35 electrons in a three-dimensional parabolic dot

N = 35 electrons have H = Σ½(pᵢ² + rᵢ²) + ΣV(rᵢⱼ) on ℝ³, in oscillator units, with V = 2/r for each of 595 pair distances r. This is Hooke's atom with ω = 1/4 in atomic units. E is the ground-state energy.

Bounds are rounded outwards (lower ones down, upper ones up), and the constants in the tangent bound in the safe direction. Gaps come from the printed numbers.

Filling shells gives 2 × 1.5 + 6 × 2.5 + 12 × 3.5 + 15 × 4.5 = 127.5 for V = 0, of which 126 is internal. Keeping fractions x of the internal kinetic energy and y of the trap leaves 126√(xy).

Tangent: convexity in r² gives 1/r ≥ 3/(2 × 4.35) − r²/(2 × 4.35³). Over 595 pairs that uses 35 × 2/4.35³ ≤ 0.85042 of the trap, so E ≥ 1.5 + 126√0.14958 + 1785/4.35, at least 460.57.

Pairs: give them 0.4 of the kinetic energy and 0.91 of the trap, as 0.8p²/35 + 0.91r²/70 + 2/r each. Its levels are certified to be at least 0.7355 if even and 0.7380 if odd, and the Young diagram [2¹⁷,1] allows the most even pairs, (595 − 272)/2 = 161.5. So E ≥ 1.5 + 126√(0.6 × 0.09) + 161.5 × 0.7355 + 433.5 × 0.7380 ≥ 469.48. Giving them everything, as Hall and Post do, yields 467.40.

Onsager: centre a countercharge 35 on the centre of mass, ρ = 0, filling a ball of radius 4.3. Its potential is at least 52.5(1 − ρ²/55.47)/4.3, and its self-energy is 735/4.3. Spreading each electron in a ball of radius 4.3/∛35 costs at most 0.9∛35/4.3. As field energy is positive, ΣV + 0.88043 × ½Σρᵢ² ≥ 2 × (256.395 − 23.962) up to rounding, so E ≥ 1.5 + 126√0.11957 + 464.866, at least 509.93.

From above, average the C(20, 15) determinants of least quanta at internal frequency Ω. By relative quanta q, with 1/r in units of √(Ω/2π):
q | pairs | ⟨1/r⟩ | product
0 | 27545/608 | 2 | 90.609
1 | 126945/608 | 4/3 | 278.388
2 | 22245/304 | 7/6 | 85.370
3 | 53055/304 | 1 | 174.523
4 | 22545/608 | 11/12 | 33.991
5 | 31185/608 | 5/6 | 42.743
6 | 735/152 | 25/32 | 3.778
The sum is 709.402, so the energy is 1.5 + 63(Ω + 1/Ω) + 566.021√Ω, and Ω = 0.34 gives E ≤ 538.26.

Relative to the shift 538.26 − 127.5, the gaps are 19% for the tangent, 17% for pairs and 6.9% for Onsager, so 509.93 ≤ E ≤ 538.26.

For other N:
N | free | tangent point | tangent bound | radius | Onsager | Ω | upper
17 | 49.5 | 3.55 | 139.94 | 3.5 | 149.48 | 0.42 | 161.40
34 | 123 | 4.3 | 439.11 | 4.3 | 485.52 | 0.34 | 513.03
36 | 132 | 4.4 | 482.38 | 4.35 | 534.78 | 0.34 | 564.00
70 | 315 | 5.4 | 1447.57 | 5.35 | 1644.83 | 0.27 | 1707.96